Classical Heisenberg spins on the AlB₂-type lattice, with J₁, J₂ and J₃

The infinite AlB₂-type lattice consists of the integer points (x, y, z) with z even and x − y divisible by 3 (type A), or z odd and x − y not divisible by 3 (type B), with metric R² = 2x² + 2xy + 2y² + z². Each site has a classical unit vector S in three dimensions, and H = Σ J Sᵢ·Sⱼ, counting each pair once, with couplings labelled by symmetry class.

class | R² | example | pairs per site
1 | 2 | (1,0,1) to (0,1,1), B–B | 1
2 | 3 | (0,0,0) to (1,0,1), A–B | 4
3 | 4 | (1,0,−1) to (1,0,1), B–B | 2/3

Bound the ground-state energy per site, E₀, for (J₁, J₂, J₃) = (6, −1, 4), (4, 3, 2), (−8, 3, 2) and (−12, −3, 5).

Decimal bounds are rounded outwards (lower ones down, upper ones up). Gaps come from the printed bounds.

The Luttinger–Tisza method relaxes |S| = 1 on every site to ⟨|S|²⟩ = 1 on average. The energy is then a quadratic form in Fourier modes, so E₀ ≥ min λ(k), where λ is the lowest eigenvalue of Λ = ½ Σ J e^(ik·r), summed over the separations r from one sublattice to another. Here k·r = ux + vy + wz, and the sublattices are those of (0,0,0), (0,1,1) and (1,0,1). The nonzero upper entries are
Λ₁₂ = (1/2)J₂(e^(i(u−v+w)) + e^(i(u−v−w)) + e^(i(v+w)) + e^(i(v−w)) + e^(i(−u+w)) + e^(i(−u−w)))
Λ₁₃ = (1/2)J₂(e^(i(u+w)) + e^(i(u−w)) + e^(i(−v+w)) + e^(i(−v−w)) + e^(i(−u+v+w)) + e^(i(−u+v−w)))
Λ₂₂ = Λ₃₃ = J₃ cos 2w
Λ₂₃ = (1/2)J₁(e^(i(u−v)) + e^(iv) + e^(−iu))

Symmetric points of the zone, with some exact eigenvalues, are:
k₁ = (0°, 0°, 0°): (2J₃ − 3J₁)/2, and two more
k₂ = (0°, 0°, 90°): (−3J₁ − 2J₃)/2, (3J₁ − 2J₃)/2, 0
k₃ = (120°, 0°, 0°): 0, J₃ (×2)
k₄ = (120°, 60°, 0°): (J₁ + 2J₃)/2, and two more
k₅ = (120°, 0°, 90°): −J₃ (×2), 0
k₆ = (120°, 60°, 90°): (−J₁ − 2J₃)/2, (J₁ − 2J₃)/2, 0

For (6, −1, 4), in terms of each class's mean C = ⟨Sᵢ·Sⱼ⟩, the energy per site is E = 6C₁ − 4C₂ + (8/3)C₃ ≥ −38/3. A squared sum of the spins a, b, c, … of a cluster is never negative, and averaging it over the cluster's symmetry images constrains these means. Brackets give the classes of its pairs. Elaborate squares can do better than simple ones, but are listed only where they match the best bound from λ.
On the triangle a (0,0,0), b (1,0,1), c (0,1,1) [bc in class 1; ab, ac in 2], L₁ = ⟨|b + c − a|²⟩ = 3 + 2C₁ − 4C₂ ≥ 0. So E + 29/3 = L₁ + 4(1 + C₁) + (8/3)(1 + C₃) ≥ 0.
In floating point, λ = −5, −13, 0, −1, −4, −7 at the symmetric points. The least found is −13, at k₂. That is weaker than the bound so far. The eigenvector at (0°, 0°, 90°) would need |S|² = (0, 3/2, 3/2) on the sublattices.
Lyons and Kaplan fix ⟨|S|²⟩ on each type of site, so a shift of Λ’s diagonal that sums to zero costs unit spins nothing. Adding −41/5 on A and 41/10 on B lifts the least λ to −89/10, at k₂. A grid of N steps along each reciprocal period misses at most B(2π/N)²/8, where B sums bounds on Λ's second derivatives in those phases. With B = 121/12, the grid N = 8192 (refined only where needed, in interval arithmetic) has the least λ = −89/10, and so proves E₀ ≥ −8.9001, in 0.2 s.
Coplanar spins at azimuth k·r + φ on the site at r (one φ for each sublattice), with k = (0°, 0°, 90°), φ = (0°, 180°, 0°), all at polar angle 90° (as whenever none is given), have C = (−1, 0, −1) and E = −26/3. Coplanar spins with k = (0°, 0°, 90°), φ = (0°, 0°, 180°) and polar angles (0°, 83.4°, 83.4°) have C = (−0.9736, 0.1149, −0.9736) and E ≤ −8.8974. So −8.9001 ≤ E₀ ≤ −8.8974. Relative to the size of the upper bound, the gaps were 42% (bonds), 8.6% (squares) and 0.030% (Lyons–Kaplan).

For (4, 3, 2), E = 4C₁ + 12C₂ + (4/3)C₃ ≥ −52/3.
On the sites of L₁, L₂ = ⟨|a + b + c|²⟩ = 3 + 2C₁ + 4C₂ ≥ 0.
On the sites of L₁, ⟨|2a + b + c|²⟩ = 6 + 2C₁ + 8C₂, so L₃ = 3 + C₁ + 4C₂ ≥ 0.
On the triangle a (1,0,−1), b (0,0,0), c (1,0,1) [ab, bc in 2; ac in 3], L₄ = ⟨|a + b + c|²⟩ = 3 + 4C₂ + 2C₃ ≥ 0. So E + 9 = (5/3)L₂ + (2/3)L₃ + (2/3)L₄ ≥ 0.
Here λ = −9.3417, −8, 0, −4.2426, −2, −4 at the symmetric points. The least found is −9.3417, at k₁. That is weaker than the bound so far. The eigenvector at (0°, 0°, 0°) would need |S|² = (1.950, 0.525, 0.525) on the sublattices.
Adding 17/12 on A and −17/24 on B lifts the least λ to −8.7083, at k₁ and k₂. With B = 25/2, the grid N = 8192 has the least λ = −8.7083, and so proves E₀ ≥ −8.7084, in 0.2 s.
Coplanar spins with k = (0°, 0°, 0°), φ = (0°, 138.6°, −138.6°) have C = (0.1253, −0.7501, 1) and E ≤ −7.1666. Coplanar spins with k = (0°, 0°, 90°), φ = (0°, 0°, 180°) and polar angles (0°, 124.2°, 124.2°) have C = (−0.368125, −0.562083, −0.368125) and E ≤ −8.7083. So −8.7084 ≤ E₀ ≤ −8.7083. The gaps were 99% (bonds), 3.3% (squares) and 0.0011% (Lyons–Kaplan, all from the grid and rounding).

For (−8, 3, 2), E = −8C₁ + 12C₂ + (4/3)C₃ ≥ −64/3.
On the sites of L₄, ⟨|a + 2b + c|²⟩ = 6 + 8C₂ + 2C₃, so L₅ = 3 + 4C₂ + C₃ ≥ 0. So E + 56/3 = (4/3)L₅ + 8(1 − C₁) + (20/3)(1 + C₂) ≥ 0.
Here λ = −18.6748, −14, 0, −2.1962, −2, −6 at the symmetric points. The least found is −18.6748, at k₁. That is weaker than the bound so far.
Adding −2/3 on A and 1/3 on B lifts the least λ to −56/3, at k₁.
Collinear spins with k = (0°, 0°, 0°), φ = (0°, 180°, 180°) have C = (1, −1, 1) and E = −56/3. So E₀ = −56/3. The gaps were 14% (bonds) and 0 (squares).

For (−12, −3, 5), E = −12C₁ − 12C₂ + (10/3)C₃ ≥ −82/3.
On the sites of L₄, ⟨|2b − a − c|²⟩ = 6 − 8C₂ + 2C₃, so L₆ = 3 − 4C₂ + C₃ ≥ 0.
On the sites of L₄, L₇ = ⟨|a − b + c|²⟩ = 3 − 4C₂ + 2C₃ ≥ 0. So E + 21 = (8/3)L₆ + (1/3)L₇ + 12(1 − C₁) ≥ 0.
Here λ = −20.7916, −23, 0, −1.4462, −5, −11 at the symmetric points. The least found is −23, at k₂. That is weaker than the bound so far. The eigenvector at (0°, 0°, 90°) would need |S|² = (0, 3/2, 3/2) on the sublattices.
Adding −227/50 on A and 227/100 on B lifts the least λ to −20.7338, at k₁. With B = 77/4, the grid N = 8192 has the least λ = −20.7338, and so proves E₀ ≥ −20.7339, in 0.9 s.
Coplanar spins with k = (0°, 0°, −25.8°), φ = (0°, 0°, 0°) have C = (1, 0.90032, 0.62115) and E ≤ −20.7333. So −20.7339 ≤ E₀ ≤ −20.7333. The gaps were 32% (bonds), 1.3% (squares) and 0.0029% (Lyons–Kaplan).